The best order of 6 unequal ions in a linear harmonic trap

6 classical particles move on the x axis: 4 of kind A (charge q = 1, trap energy 2x²) and 2 of kind B (charge q = 4, trap energy 1.5x²). A pair at distance r adds qq′/r. Find the order in the ground state, and enclose its energy E₀.

Bounds, including the cost of other orders, are rounded outwards (lower ones down, upper ones up), and the closest rival's energy down and its slack up. Percentages come from the printed bounds.

Clusters first. Write each trap energy as kx²/2. The k total 22, so Lagrange's identity bounds the trap energy below by Σ_pairs kk′r²/44, and each pair can be minimized alone.
pair | number | energy | best r | minimum
AA | 6 | (4/11)r² + 1/r | 1.112 | 1.3489
AB | 8 | (3/11)r² + 4/r | 1.943 | 3.0883
BB | 1 | (9/44)r² + 16/r | 3.394 | 7.0704
So E₀ ≥ 39.87. The sum of a triple's three such pair energies has the minimum (certified as below) AAA 4.515 (×4), AAB 7.906 (×12), BAB 13.307 (×4). Each pair lies in 4 triples, and dividing the total by 4 gives E₀ ≥ 41.54. The 15 clusters of 4, divided by 6, give 42.77. The 6 clusters of 5, divided by 4, give 43.76.

In a fixed order each pair energy is convex in x′ − x, so it lies above its tangent at trial positions, a constant force qq′/r². The particles then decouple. With G the net force on one from the others, minimizing kx²/2 − Gx gives E ≥ E_trial − Σ (kx − G)²/(2k) for that whole order. Take BAAAAB at −2.02, −0.77, −0.24, 0.24, 0.77, 2.02. For each later particle, a row gives the distance, the pair energy and the force on that particle.
B₁ | 1.25, 3.2, 2.56 | 1.78, 2.247, 1.262 | 2.26, 1.77, 0.783 | 2.79, 1.434, 0.514 | 4.04, 3.96, 0.98
A₂ | 0.53, 1.887, 3.56 | 1.01, 0.99, 0.98 | 1.54, 0.649, 0.422 | 2.79, 1.434, 0.514
A₃ | 0.48, 2.083, 4.34 | 1.01, 0.99, 0.98 | 2.26, 1.77, 0.783
A₄ | 0.53, 1.887, 3.56 | 1.78, 2.247, 1.262
A₅ | 1.25, 3.2, 2.56
particle | G | kx | slack
B₁ | −6.099 | −6.06 | 0.0002535
A₂ | −2.916 | −3.08 | 0.003362
A₃ | −1.281 | −0.96 | 0.01288
A₄ | 1.281 | 0.96 | 0.01288
A₅ | 2.916 | 3.08 | 0.003362
B₆ | 6.099 | 6.06 | 0.0002535
The rows' pair energies sum to 12.611 + 4.96 + 4.843 + 4.134 + 3.2, and the trap adds 14.843. The minimum for BAAAAB is therefore in [44.558, 44.592].

trial for BAAAAB | lower | upper | gap/E₀
equal spacing 0.8 from −2, matched to the equilibrium | 24 | 49 | 56%
equilibrium rounded to 0.1 | 41.6 | 44.8 | 7.2%
equilibrium rounded to 0.01 | 44.558 | 44.592 | 0.076%
equilibrium rounded to 0.001 | 44.589315 | 44.589349 | 7.6×10⁻⁵%
Measured from the final upper bound, the cluster bounds leave 11%, 6.8%, 4.1% and 1.9%.

The closest rival, ABAAAB, taken at −1.8, −1.1, −0.2, 0.3, 0.9, 2.1, has the unbalanced forces −1.981, 1.922, 0.546, 1.055, −1.636, 0.294, so it can't go below its energy less its slack, 51.173 − 1.632 = 49.541. Certifying all 9 orders (up to reflection) at their equilibria, in interval arithmetic, took 0.01 s.
rank | order | spacings | E, at least
1 | BAAAAB | 1.26, 0.52, 0.49, 0.52, 1.26 | 44.589345
2 | ABAAAB | 0.79, 0.90, 0.49, 0.52, 1.26 | 51.01
3 | AAAABB | 0.54, 0.48, 0.48, 0.89, 1.62 | 52.30
4 | AABAAB | 0.53, 0.75, 0.81, 0.52, 1.27 | 53.80
5 | AAABAB | 0.53, 0.48, 0.78, 0.82, 1.29 | 54.22
6 | ABAABA | 0.77, 0.91, 0.50, 0.91, 0.77 | 57.89
7 | AABABA | 0.52, 0.73, 0.84, 0.93, 0.76 | 61.16
8 | AAABBA | 0.52, 0.47, 0.76, 1.29, 0.74 | 62.26
9 | AABBAA | 0.51, 0.71, 1.23, 0.71, 0.51 | 65.05
The first equilibrium's energy is at most 44.589346. So 44.589345 ≤ E₀ ≤ 44.589346, and the ground state is BAAAAB. Any inequivalent order costs at least 6.4 more, about 14% of E₀.